The Neumann gap of a polyomino of 20 squares

· A · B · ·
C D E F · ·
· G H I J K
L M N O · P
Q R S T · ·

With ∂ψ/∂n = 0 on the boundary of these 20 unit squares, the continuum −∇² has λ₁ = 0. Bound λ₂. Where does the comparison with a graph lose?

Bounds are rounded outwards (lower ones down, upper ones up). Widths come from the printed bounds.

Let m be the mean of ψ on a square. Over adjacent pairs, Σ(m − m′)² ≤ ∫|∇ψ|², and the variance within the squares is at most ∫|∇ψ|²/π². Adding the variances between and within them gives 1/λ₂ ≤ 1/a + 1/π², where a is the gap of the squares' graph Laplacian.

Dropping DG, FI, MN, NO, QR, RS and ST leaves a tree. Join every pair of squares by its path. By Cauchy–Schwarz, 20/a is at most the largest total length of the paths through one link.

link | smaller side | sizes | each side's summed distances to it | total length
HI | IJKOPT | 6, 14 | 9, 30 | 6×14 + 14×9 + 6×30 = 390
EH | ABCDEF | 6, 14 | 8, 31 | 6×14 + 14×8 + 6×31 = 382
GH | GLMQR | 5, 15 | 8, 32 | 5×15 + 15×8 + 5×32 = 355
GM | LMQR | 4, 16 | 4, 47 | 4×16 + 16×4 + 4×47 = 316
IJ | JKP | 3, 17 | 3, 47 | 3×17 + 17×3 + 3×47 = 243
DE | ACD | 3, 17 | 2, 48 | 3×17 + 17×2 + 3×48 = 229
JK | KP | 2, 18 | 1, 64 | 2×18 + 18×1 + 2×64 = 182
LM | LQ | 2, 18 | 1, 64 | 2×18 + 18×1 + 2×64 = 182
EF | BF | 2, 18 | 1, 50 | 2×18 + 18×1 + 2×50 = 154
IO | OT | 2, 18 | 1, 50 | 2×18 + 18×1 + 2×50 = 154
HN | NS | 2, 18 | 1, 42 | 2×18 + 18×1 + 2×42 = 138
KP | P | 1, 19 | 0, 82 | 19 + 82 = 101
LQ | Q | 1, 19 | 0, 82 | 19 + 82 = 101
BF | B | 1, 19 | 0, 68 | 19 + 68 = 87
OT | T | 1, 19 | 0, 68 | 19 + 68 = 87
AD | A | 1, 19 | 0, 66 | 19 + 66 = 85
CD | C | 1, 19 | 0, 66 | 19 + 66 = 85
MR | R | 1, 19 | 0, 66 | 19 + 66 = 85
NS | S | 1, 19 | 0, 60 | 19 + 60 = 79

So a ≥ 2/39 and λ₂ ≥ 0.0510. The full Laplacian has the diagonal (1, 1, 1, 4, 3, 3, 3, 4, 4, 2, 2, 2, 4, 4, 3, 1, 2, 3, 3, 2). With 0.175 taken off it, the pivots are 0.825, 0.825, 0.825, 1.40, 2.11, 1.14, 1.77, 1.92, 1.45, 1.14, 0.946, 1.83, 1.16, −3.60, 7.51, 0.162, 1.14, 0.965, 0.800, 0.0081. Only N's is negative, so a > 0.175 and λ₂ ≥ 0.171. From above, try a bilinear ψ with these corner values:

 · −5 −5  2  2  ·  ·
−6 −5 −4  1  2  ·  ·
−6 −5 −3  0  6 17 21
−8 −6 −4 −1  5 19 23
−8 −7 −5 −3 −2 24 23
−8 −8 −6 −4 −3  ·  ·

Summed from A to T, ∫|∇ψ|² = (4 + 4 + 6 + 16 + 100 + 112 + 30 + 60 + 222 + 948 + 120 + 16 + 30 + 52 + 220 + 76 + 4 + 30 + 30 + 12)/6 = 1046/3, ∫ψ² = (814 + 112 + 1092 + 658 + 130 + 232 + 744 + 174 + 336 + 5442 + 14460 + 1900 + 1104 + 406 + 106 + 17854 + 2164 + 1536 + 744 + 330)/36 = 25169/18 and ∫ψ = 0. Without its mean, ψ gives λ₂ ≤ 0.250. On triangles of diameter h, Crouzeix–Raviart elements with Liu's correction, and conforming linear ones, give these lower and upper bounds:

h | edges | lower | upper | width/upper | time
1 | 134 | 0.194 | 0.250 | 22% | 7 ms
1/2 | 508 | 0.208 | 0.231 | 10% | 10 ms
1/4 | 1976 | 0.2143 | 0.2230 | 3.9% | 30 ms
1/8 | 7792 | 0.2168 | 0.2203 | 1.6% | 0.2 s (also bounding λ₃ to λ₆)

Test each step on an accurate normalized trial state, of energy 0.2185 (uncertified). Its Σ(m − m′)² is 0.177, which is 81% of that energy. Its means carry 98.4% of the norm, and their Rayleigh quotient on the graph is 0.180, against a ≈ 0.175. The largest jumps in m are 0.25 at IJ, 0.21 at JK, 0.12 at HI and 0.085 at EF.